A moment bootstrap for the spinless t–V model on the simple cubic lattice at n = 1/3

Spinless fermions move on an infinite three-dimensional lattice. The bond vectors, in the lattice basis, are (1,0,0), (0,1,0), (0,0,1). Each site has six bonds.

  H = Σ_bonds [−t T_ij + V n_i n_j],

with T_ij = c†_i c_j + h.c. and n_i = c†_i c_i. Here t = 1 and V = −0.5. There are n = 1/3 fermions per site, and e is the ground-state energy per site. Which families of operators raise the lower bound on e most?

Bounds on e are rounded outwards (lower ones down, upper ones up), and a tiny safety margin can shift even round values. Gaps and percentages come from the rounded bounds.

For any operators O_a, the matrix ⟨O_a† O_b⟩ is positive semidefinite. The expectation values (moments) of a ground state averaged over the symmetries of H obey this. So the least energy of all symmetric moments that do, and that have the given density, is a lower bound, which a sum of squares certifies. Sites are named by position, so 100 is the site at (1,0,0). The equation of motion
  [c(111), H] = −[c(011) + c(101) + c(110) + c(112) + c(121) + c(211)] − 0.5 [n(011) + n(101) + n(110) + n(112) + n(121) + n(211)] c(111)
suggests which O to try.

Positive density matrices on single bonds, kept throughout, give e ≥ −2.0001. At that optimum the amplitudes g = ⟨c†_i c_j⟩ around a site have Σg² = 6 × 0.3333² ≈ 0.667, above Pauli's limit ⟨n⟩(1 − ⟨n⟩) = 0.333 × 0.667 ≈ 0.222. Operators are taken from windows: those of radius 0 to 2, counted in bonds, around the sites 000 001 010 011 100 101 hold 6, 26 and 68 sites. Taking as O every c_i and c†_i in the largest window gives −1.2179. With windows of radius 0, 1 and 2 this bound is −1.4515, −1.2440 and −1.2179.

Upper bounds come from trial states. Uncorrelated sites, filled at random, have energy −1/6. A Hartree–Fock state with about equal densities on all sites gives e ≤ −1.0370. Separate rods holding 13/18 of the bonds, in matrix-product states of bond dimension 50, give e ≤ −0.8889. A gap is the distance from a lower bound to −1.0370, relative to the energy −1/6 + 1.0370 ≈ 0.8703 gained over the uncorrelated sites.

Each round now tries every remaining family and keeps the best. One-site operators fill the window of radius 2, and the others that of radius 1, which has 44 bonds. Here a pair i, j is a bond; l is two bonds from i; ñ_i = n_i − ½. Adjoints are included. The 7-site ρ is the density matrix of the sites 000 001 010 011 100 101 110. A ground state also has ⟨[H, O]⟩ = 0, which is tried for number-conserving O of low degree whose equation needs no new moments. Trials above a size limit were skipped. Each entry is the rise of the rounded lower bound, in percent of the distance 0.1809 from −1.2179 to the upper bound, and 0 stands for anything under 0.05.
family | new moments at first | round 1 | round 2 | round 3
{n_i, c†_i c_j} | 99 | 0.6 | 3.8 | kept
c_i c_j | 26 | 0 | 0 | 0
ñ_i c_j | 126 | 55.9 | kept | kept
ñ_i ñ_j | 26 | 0 | 0 | 0.1
ñ_i c_l | 372 | 0 | not tried | not tried
7-site ρ | 181 | 14.5 | 2.3 | 0.3
⟨[H, O]⟩ = 0 | 0 | no equations | no equations | no equations
Once ñ_i c_j is in, the gain from {n_i, c†_i c_j} grows from 0.6% to 3.8%. Most of what 7-site ρ offered in round 1 is also supplied by ñ_i c_j. Most of what 7-site ρ offered in round 2 is also supplied by {n_i, c†_i c_j}.

In the ladder each row adds to those above it. The last columns are some uncertified means at one optimum. Sums and limits use their unrounded values.
added | moments | largest matrix | seconds for this solve alone | lower bound | gap | T_ij | n_i n_j | Σg² | Pauli's limit
bonds only | 3 | 2 | <0.1 | −2.0001 | 111% | 0.667 | 0.000 | 0.667 | 0.222
c_i | 27 | 68 | 0.1 | −1.2179 | 21% | 0.319 | 0.174 | 0.153 | 0.222
ñ_i c_j | 153 | 156 | 1 | −1.1167 | 9.2% | 0.309 | 0.126 | 0.143 | 0.222
{n_i, c†_i c_j} | 246 | 157 | 2 | −1.1098 | 8.4% | 0.312 | 0.117 | 0.146 | 0.222
7-site ρ | 407 | 157 | 2 | −1.1092 | 8.3% | 0.312 | 0.116 | 0.146 | 0.222
all the others at once | 1036 | 336 | 26 | −1.0992 | 7.1% | 0.314 | 0.105 | 0.148 | 0.222

From the bound −1.1092 after round 3, leaving out c_i costs 0.2133; ñ_i c_j costs 0.0824; {n_i, c†_i c_j} costs 0.0034; 7-site ρ costs 0.0006.

The gap 0.0622 of the best bound splits among the terms of H by the difference of their uncertified means:
term | coefficient per site | mean in the bound | in the best trial state | part of the gap
T_ij | −3 | 0.3139 | 0.3015 | 0.037
n_i n_j | −1.5 | 0.1050 | 0.0884 | 0.025

Result: −1.0992 ≤ e ≤ −1.0370, a gap of 7.1%.